The order of the low levels of Li₂H₂⁶⁺ (line, R = 2 bohr)

Two electrons move in the continuum around fixed nuclei: H(1), Li(1), Li(2) and H(2) lie on a line in that order, with spacing R, where R = 2. In atomic units Ĥ = h₁ + h₂ + 1/r₁₂, with h = −∇²/2 − 1/r_H(1) − 3/r_Li(1) − 3/r_Li(2) − 1/r_H(2). Energies omit the nuclear repulsion, 2·3/2 + 9/2 + 2·3/4 + 1/6 ≈ 9.167. The point group is D∞h, of whose rotations about the z axis only multiples of 45° are used to sort the states. Levels are numbered 1¹Σg⁺, 2¹Σg⁺, … in each sector. How much of their order can be proved?

Bounds are rounded outwards (lower ones down, upper ones up). Gaps come from the printed numbers.

The states of h below −1.63 are counted by the eigenvalues above 1 of its Birman–Schwinger kernel. Expanding that in 2024 Sturmians, with a bound on the rest, shows that eigenvalue number 24 is at most 0.967, so there are only 23: 5×σg + 4×σu + 3×πu + 2×πg + δg + δu. Gaussian orbitals |i⟩ approximate those, and 2×σg + 2×σu + πu + πg more allow for correlation. Bounds on their residuals prove h ≥ Σ eᵢ|i⟩⟨i| − 1.63(1 − P), where P projects on all 31. These are the main ones used below, with their radius about the centre of charge, their mean inverse distance from each kind of centre (which shows where they sit) and their e:

orbital | √⟨r²⟩ | ⟨1/r_H(1)⟩ | ⟨1/r_Li(1)⟩ | e
1σg | 1.11 | 0.37 | 1.71 | −6.849
1σu | 1.15 | 0.38 | 1.80 | −6.669
2σg | 1.42 | 0.39 | 0.88 | −3.539
1πu | 1.57 | 0.33 | 0.70 | −3.333
3σg | 2.3 | 0.49 | 0.63 | −3.070
2σu | 2.6 | 0.61 | 0.57 | −3.064
1πg | 1.9 | 0.36 | 0.66 | −2.764

Without repulsion a configuration has its bare energy, the sum of its e. A state with an electron outside P is only known to lie above −6.849 − 1.63 = −8.479, a ceiling on every bound from these orbitals. Bazley's projection restores part of the repulsion: by Cauchy–Schwarz, 1/r₁₂ is at least the operator that is (Q r₁₂ Q)⁻¹ on a set Q of configurations and 0 elsewhere, so that replacement lowers every level. Here Q holds all 961 products, and the true Ĥ in the same space gives upper bounds (57 s). Each gap is relative to the level's distance below the one-electron ion at −6.847.

level | leading configuration (uncertified) | its bare energy | lower | upper | gap
1¹Σg⁺ | (1σg)² 64% | −6.849 − 6.849 = −13.698 | −13.039 | −13.028 | 0.18%
1³Σu⁺ | 1σg 1σu over 99% | −6.849 − 6.669 = −13.518 | −13.009 | −13.001 | 0.13%
1¹Σu⁺ | 1σg 1σu 96% | −6.849 − 6.669 = −13.518 | −11.948 | −11.782 | 3.4%
2¹Σg⁺ | (1σu)² 62% | −6.669 − 6.669 = −13.338 | −11.912 | −11.750 | 3.3%
1³Σg⁺ | 1σg 2σg 85% | −6.849 − 3.539 = −10.388 | −9.744 | −9.728 | 0.56%
3¹Σg⁺ | 1σg 2σg 60% | −6.849 − 3.539 = −10.388 | −9.665 | −9.631 | 1.2%
2³Σu⁺ | 1σu 2σg 50% | −6.669 − 3.539 = −10.208 | −9.605 | −9.592 | 0.47%
1³Πu | 1σg 1πu 94% | −6.849 − 3.333 = −10.182 | −9.600 | −9.585 | 0.55%
2¹Σu⁺ | 1σg 2σu 49% | −6.849 − 3.064 = −9.913 | −9.589 | −9.573 | 0.59%
1¹Πu | 1σg 1πu 91% | −6.849 − 3.333 = −10.182 | −9.558 | −9.535 | 0.86%
2³Σg⁺ | 1σg 3σg 71% | −6.849 − 3.070 = −9.919 | −9.480 | −9.469 | 0.42%
3³Σu⁺ | 1σu 2σg 47% | −6.669 − 3.539 = −10.208 | −9.446 | −9.428 | 0.70%
4¹Σg⁺ | 1σg 3σg 43% | −6.849 − 3.070 = −9.919 | −9.438 | −9.397 | 1.6%
1¹Πg | 1σu 1πu 81% | −6.669 − 3.333 = −10.002 | −9.436 | −9.421 | 0.58%
1³Πg | 1σu 1πu 87% | −6.669 − 3.333 = −10.002 | −9.434 | −9.420 | 0.54%
3¹Σu⁺ | 1σu 2σg 64% | −6.669 − 3.539 = −10.208 | −9.377 | −9.333 | 1.8%
3³Σg⁺ | 1σu 2σu 76% | −6.669 − 3.064 = −9.733 | −9.199 | −9.183 | 0.68%
4³Σu⁺ | 1σu 3σg 78% | −6.669 − 3.070 = −9.739 | −9.196 | −9.182 | 0.60%
5¹Σg⁺ | 1σu 2σu 64% | −6.669 − 3.064 = −9.733 | −9.134 | −9.092 | 1.9%
4¹Σu⁺ | 1σu 3σg 70% | −6.669 − 3.070 = −9.739 | −9.122 | −9.076 | 2.1%
2³Πg | 1σg 1πg 84% | −6.849 − 2.764 = −9.613 | −9.018 | −8.993 | 1.2%
2¹Πg | 1σg 1πg 75% | −6.849 − 2.764 = −9.613 | −8.963 | −8.916 | 2.3%

The same calculation puts every other level at −8.867 or above, so exactly 9·1 + 3·2 + 7·3 + 3·6 = 54 states lie lower, counting each level's spin and spatial degeneracy. The proved order is 1¹Σg⁺ < 1³Σu⁺ < {1¹Σu⁺, 2¹Σg⁺} < 1³Σg⁺ < 3¹Σg⁺ < {2³Σu⁺, 1³Πu, 2¹Σu⁺} < 1¹Πu < 2³Σg⁺ < {3³Σu⁺, 4¹Σg⁺, 1¹Πg, 1³Πg} < 3¹Σu⁺ < {3³Σg⁺, 4³Σu⁺} < {5¹Σg⁺, 4¹Σu⁺} < 2³Πg < 2¹Πg, with chains of overlapping enclosures in braces. Within braces, 2³Σu⁺ lies below 2¹Σu⁺. Repulsion puts 2³Σg⁺ below 3¹Σu⁺, although 1σg 3σg starts 0.289 above 1σu 2σg.

Separate Temple–Lehmann bounds with correlated Gaussians narrow 1¹Σg⁺ to [−13.028584, −13.0285700], 1³Σu⁺ to [−13.00130516, −13.00129833], 1¹Σu⁺ to [−11.79550154, −11.79549265] and 2¹Σg⁺ to [−11.762799, −11.762765]. That sharpens the order to 1¹Σg⁺ < 1³Σu⁺ < 1¹Σu⁺ < 2¹Σg⁺ < 1³Σg⁺ < 3¹Σg⁺ < {2³Σu⁺, 1³Πu, 2¹Σu⁺} < 1¹Πu < 2³Σg⁺ < {3³Σu⁺, 4¹Σg⁺, 1¹Πg, 1³Πg} < 3¹Σu⁺ < {3³Σg⁺, 4³Σu⁺} < {5¹Σg⁺, 4¹Σu⁺} < 2³Πg < 2¹Πg. Within braces, 2³Σu⁺ lies below 2¹Σu⁺.

Where one configuration makes up at least half of both a triplet and a singlet of the same symmetry, the best of these enclosures test Hund's rule. The means are those of the pure configuration in each spin:

configuration | levels | ⟨r₁₂⟩ | ⟨1/r₁₂⟩ | singlet − triplet | lower level
1σg 1σu | 1³Σu⁺, 1¹Σu⁺ | 2.05, 0.730 | 0.516, 1.87 | [1.20579679, 1.20581251] | triplet
1σg 2σg | 1³Σg⁺, 3¹Σg⁺ | 1.66, 1.58 | 0.726, 0.913 | [0.063, 0.113] | triplet
1σu 2σg | 2³Σu⁺, 3¹Σu⁺ | 1.72, 1.56 | 0.725, 0.885 | [0.215, 0.272] | triplet
1σg 1πu | 1³Πu, 1¹Πu | 1.84, 1.73 | 0.645, 0.741 | [0.027, 0.065] | triplet
1σu 1πu | 1³Πg, 1¹Πg | 1.82, 1.80 | 0.653, 0.715 | [−0.016, 0.013] | undecided
1σu 2σu | 3³Σg⁺, 5¹Σg⁺ | 2.59, 2.55 | 0.489, 0.560 | [0.049, 0.107] | triplet
1σu 3σg | 4³Σu⁺, 4¹Σu⁺ | 2.41, 2.39 | 0.508, 0.598 | [0.060, 0.120] | triplet
1σg 1πg | 2³Πg, 2¹Πg | 2.06, 2.03 | 0.603, 0.674 | [0.030, 0.102] | triplet